Casimir bounds for Fe₈ as a sulfide-bridged trigonal prism with both ends capped

Sites 1, 8 are Fe²⁺ (s = 2); sites 2…7 are Fe³⁺ (s = 5/2). H = Σ J Sᵢ·Sⱼ over 15 bonds (model values, cm⁻¹):
J = 300 on 2–3, 2–4, 3–4, 5–6, 5–7, 6–7
J = 250 on 1–2, 1–3, 1–4, 5–8, 6–8, 7–8
J = 200 on 2–5, 3–6, 4–7
Bound E₀, the lowest of its 1,166,400 energies, by splitting H into solvable pieces.

Bounds are rounded outwards (lower ones down, upper ones up). Gaps, the slack and its shares come from the printed numbers.

If H is a sum of pieces, E₀ is at least the sum of their lowest eigenvalues. S(A) sums the spins on the sites A, so S(A)² = Σ s(s+1) + 2Σ Sᵢ·Sⱼ. Two such spins of sizes a and b, coupled to c (written a ⊗ b → c), have S(A)·S(B) = [c(c+1) − a(a+1) − b(b+1)]/2. Images are under the 12 symmetries generated by (3 4)(6 7), (2 3)(5 6) and (1 8)(2 5)(3 6)(4 7).

Minimizing each bond, E₀ ≥ −6×250×2×(5/2 + 1) − 6×300×(5/2)×(5/2 + 1) − 3×200×(5/2)×(5/2 + 1) = −31500. That would need S₂·S(1,3,4,5) = −7 − 3×8.75 = −33.25, below its minimum −26.25.

A star is a site with some of its neighbours. A linear program shares the couplings among stars:
  100 S₂·S(1,3,4,5) ≥ −100×(5/2)×(19/2 + 1) = −2625 [6 images]
  100 S₁·S(2,3,4) ≥ −100×2×(15/2 + 1) = −1700; likewise S₈·S(5,6,7)
  50 S₂·S(1,3,4) ≥ −50×(5/2)×(7 + 1) = −1000; likewise S₃·S(1,2,4), S₄·S(1,2,3), S₅·S(6,7,8), S₆·S(5,7,8) and S₇·S(5,6,8)
Pairs in several pieces get their full J: 2×100 + 50 = 250 on 1–2; 2×100 + 2×50 = 300 on 2–3; 2×100 = 200 on 2–5 (and pairs equivalent by symmetry). So E₀ ≥ −6×2625 − 2×1700 − 6×1000 = −25150. No weights do better: ⟨Sᵢ·Sⱼ⟩ = −17/3 on 1–2, 1–3, 1–4, 5–8, 6–8, 7–8; −43/6 on 2–3, 2–4, 3–4, 5–6, 5–7, 6–7; −6.25 on 2–5, 3–6, 4–7 obeys all such inequalities at this energy. But it makes S(1,2,3,4)² = 32.25 + 2×(−3×17/3 − 3×43/6) = −44.75, below its minimum 0.75.

Adding triangles and tetrahedra:
  125 S(1,2,3,4)² ≥ 125×(1/2)×(3/2) = 93.75; likewise S(5,6,7,8)²
  25 S(2,3,4)² ≥ 25×(1/2)×(3/2) = 18.75; likewise S(5,6,7)²
  200 S₂·S₅ ≥ −200×(5/2)×(5/2 + 1) = −1750; likewise S₃·S₆ and S₄·S₇
Pairs in several pieces get their full J: 250 + 50 = 300 on 2–3 (and pairs equivalent by symmetry). Subtract the squares' s(s+1) terms, 250×6 + 900×8.75 = 9375. So E₀ ≥ 2×93.75 + 2×18.75 − 3×1750 − 9375 = −14400. Bicliques such as S(1,2)·S(3,4) gain nothing.

S(A)², S(B)² and S(A)·S(B) commute, so mixed pieces are solvable too, bonded or not:
  100 S₂·S(1,3,4,5) + 22.5 S(1,3,4,5)² is least at 5/2 ⊗ 11/2 → 3: 100×(−16.25) + 22.5×35.75 = −820.625 [6 images]
  2 S₁·S(2,3,4) + 2 S(2,3,4)² is least at 2 ⊗ 3/2 → 1/2: 2×(−4.5) + 2×3.75 = −1.5 [2 images]
  −10 S₁·S(5,6,7) + 7 S(5,6,7)² is least at 2 ⊗ 1/2 → 5/2: −10×1 + 7×0.75 = −4.75 [2 images]
  −35 S₂·S(6,7,8) + 14.5 S(6,7,8)² is least at 5/2 ⊗ 3 → 11/2: −35×7.5 + 14.5×12 = −88.5 [6 images]
  −10 S₂·S(6,7) + 4 S(6,7)² is least at 5/2 ⊗ 3 → 11/2: −10×7.5 + 4×12 = −27 [6 images]
Pairs in several pieces get their full J: 100 + 2×45 + 2×29 + 2 = 250 on 1–2; 45 − 10 − 35 = 0 on 1–5; 2×100 + 45 + 29 + 14 + 8 + 4 = 300 on 2–3; 2×100 = 200 on 2–5; 2×45 − 2×10 − 2×35 = 0 on 2–6 (and pairs equivalent by symmetry). Subtract the squares' s(s+1) terms, 681×8.75 + 222×6 = 7290.75. So E₀ ≥ −6×820.625 − 2×1.5 − 2×4.75 − 6×88.5 − 6×27 − 7290.75 = −12920.

Any state's mean energy bounds E₀ from above. A collinear state with 3, 4, 5, 8 down frustrates 1–2, 3–4, 5–8, 6–7 and gives −4×1875 − 7×1250 + 2×1250 + 2×1875 = −10000. In a coupled state Sᵢ acts as gᵢS(A) (projection theorem), with g = 1 at first. Joining A to B adds the energy K times the product S(A)·S(B), where K = Σ J gᵢgⱼ over the bonds between them:
  Align S(1,6) to 9/2: g = 4/9 for s = 2 and 5/9 for s = 5/2.
  Align S(2,7) to 5: g = 1/2.
  Align S(3,8) to 9/2: g = 4/9 for s = 2 and 5/9 for s = 5/2.
  Align S(4,5) to 5: g = 1/2.
  S(2,7) with S(4,5), 5 ⊗ 5 → 0: product (0 − 30 − 30)/2 = −30, K = 2×300×(1/2)×(1/2) + 2×200×(1/2)×(1/2) = 250, energy −7500.
  S(1,6) with S(3,8), 9/2 ⊗ 9/2 → 0: product (0 − 24.75 − 24.75)/2 = −24.75, K = 2×250×(4/9)×(5/9) + 200×(5/9)×(5/9) = 5000/27, energy −13750/3.
So E₀ ≤ −7500 − 13750/3 = −36250/3, with S = 0.

method | certified E₀ | relative gap to −12601
15 bonds | ≥ −31500 | 150%
+ 74 stars | ≥ −25150 | 99.6%
+ 10 triangles and tetrahedra | ≥ −14400 | 14%
+ 9 bicliques | ≥ −14400 | 14%
22 pieces as above | ≥ −12920 | 2.5%
best mixed pieces found (<0.1 s) | ≥ −12915 | 2.5%
SDP, ⟨O†O⟩ ≥ 0 for O linear in the spins (6 moments, <0.1 s) | ≥ −14376 | 14%
SDP, O quadratic (59 moments, <0.1 s) | ≥ −12817 | 1.7%
collinear | ≤ −10000 | 21%
coupled | ≤ −12083 | 4.1%
matrix-product state (80 multiplets kept, S = 0, 1 s) | ≤ −12601 | 0

Uncertified ⟨Sᵢ·Sⱼ⟩, averaged over images, in the matrix-product state (coupled state in brackets): −1.76 (−2.04) on 1–2, −3.10 (−2.50) on 2–3, −7.30 (−7.55) on 2–5. The last split's slack, −12601 + 12920 = 319, divides among its pieces by how far their means in that state (from unrounded correlations) exceed their minima:
piece | mean | minimum | share with images
−10 S₂·S(6,7) + 4 S(6,7)² | −5.7 | −27 | 40%
100 S₂·S(1,3,4,5) + 22.5 S(1,3,4,5)² | −805.4 | −820.625 | 29%
−35 S₂·S(6,7,8) + 14.5 S(6,7,8)² | −79.1 | −88.5 | 18%
−10 S₁·S(5,6,7) + 7 S(5,6,7)² | 11 | −4.75 | 10%
2 S₁·S(2,3,4) + 2 S(2,3,4)² | 4.7 | −1.5 | 4%
Rounding makes the shares total 101%.